The ground-state spin of Fe₈ as a sulfide-bridged trigonal prism with both ends capped

Sites 1, 8 are Fe³⁺ (s = 5/2); sites 2…7 are Fe²⁺ (s = 2). H = Σ J Sᵢ·Sⱼ over 15 bonds (model values, cm⁻¹):
J = 150 on 1–2, 1–3, 1–4, 2–3, 2–4, 2–5, 3–4, 3–6, 4–7, 5–6, 5–7, 5–8, 6–7, 6–8, 7–8
Without diagonalizing, which total spin from 0 to 17 has the least energy E(S)? M is the total Sᶻ.

Bounds are rounded outwards (lower ones down, upper ones up). Differences and the percentage come from the printed bounds.

Lieb–Mattis fails on the loop 1–2–3–1, with its 3 antiferromagnetic bonds. A best collinear state turns 3, 4, 5, 8 down and frustrates 1–2, 3–4, 5–8, 6–7, for an energy −9900 + 2×2700 = −4500 and |M| = 0.

S(A) sums the spins on the sites A, and a ⊗ b → c gives the sizes of two spins and of their sum. In a coupled state Sᵢ acts as gᵢS(A) (projection theorem), with g = 1 at first. Joining A to B adds the energy K times the product S(A)·S(B), where K = Σ J gᵢgⱼ over the bonds between them:
  Align S(1,6) to 9/2: g = 4/9 for s = 2 and 5/9 for s = 5/2.
  Align S(2,7) to 4: g = 1/2.
  Align S(3,8) to 9/2: g = 4/9 for s = 2 and 5/9 for s = 5/2.
  Align S(4,5) to 4: g = 1/2.
  S(2,7) with S(4,5), 4 ⊗ 4 → 0: product (0 − 20 − 20)/2 = −20, K = 4×150×(1/2)×(1/2) = 150, energy −3000.
  S(1,6) with S(3,8), 9/2 ⊗ 9/2 → 0: product (0 − 24.75 − 24.75)/2 = −24.75, K = 2×150×(4/9)×(5/9) + 150×(4/9)×(4/9) = 2800/27, energy −7700/3.
So min E ≤ −3000 − 7700/3 = −16700/3, with S = 0. A matrix-product state certifies E(0) ≤ −5831.8. Any sector with a lower bound above that is out.

Split H − 375M into solvable pieces, whose minima add up to a lower bound. M′ is a piece's own M:
  150 S₂·S₅ is least at 2 ⊗ 2 → 0: 150×(−6) = −900; likewise S₃·S₆ and S₄·S₇
  75 S(1,2,3,4)² − 375M′ is least at spin 3/2: 75×3.75 − 375×(3/2) = −281.25; likewise S(5,6,7,8)²
The pieces' fields total 375 on every site. Subtract the squares' s(s+1) terms, 4012.5. The sum is −3×900 − 2×281.25 − 4012.5 = −7275, so at M = S, E(S) ≥ −7275 + 375S. That reaches −5831.8 at S ≈ 3.85, and excludes S ≥ 4.

A moment bound minimizes ⟨H⟩ requiring only ⟨O†O⟩ ≥ 0 for spin polynomials O of a given degree (at degree 3, scalars and vectors on connected sites), and that S² acts as S(S+1) in the moments used. Optimality adds two facts about a sector's lowest state: ⟨[H, Sᵢ·Sⱼ×Sₖ]⟩ = 0, and ⟨[O, [H, O]]⟩ ≥ 0 for O = Σ c Sᵢ·Sⱼ. Certified bounds on E(S) (costs are for S = 0), with a dash where one wasn't run:
S | multiplets | degree 1 (6 moments, <0.1 s) ≥ | degree 2 (59, <0.1 s) ≥ | + optimality (59, 0.1 s) ≥ | + degree 3 (305, 1 s) ≥ | trial ≤
0 | 1325 | −6712.6 | −5931.2 | −5920.0 | −5854.9 | −5831.8
1 | 3785 | −6637.6 | −5857.7 | −5848.3 | −5787.7 | −5757.6
2 | 5720 | −6487.6 | −5710.5 | – | – | –
3 | 6910 | −6262.6 | −5487.9 | – | – | –
The spins not listed are already excluded.

Degree 1 removes none; degree 2 removes S = 2 and 3; optimality removes none; degree 3 removes S = 1. E(0) is enclosed to 23.1 cm⁻¹ (0.40% of 5831.8). So the ground state has S = 0, as the collinear state suggests. The lowest level of another spin lies between −5787.7 + 5831.8 = 44.1 and −5757.6 + 5854.9 = 97.3 cm⁻¹ higher.

Uncertified, symmetrized ⟨Sᵢ·Sⱼ⟩ at S = 0 in the last relaxation (trial state in brackets), for one bond of each symmetry class: −2.87 (−2.82) on 1–2, −1.12 (−1.13) on 2–3, −5.05 (−5.06) on 2–5.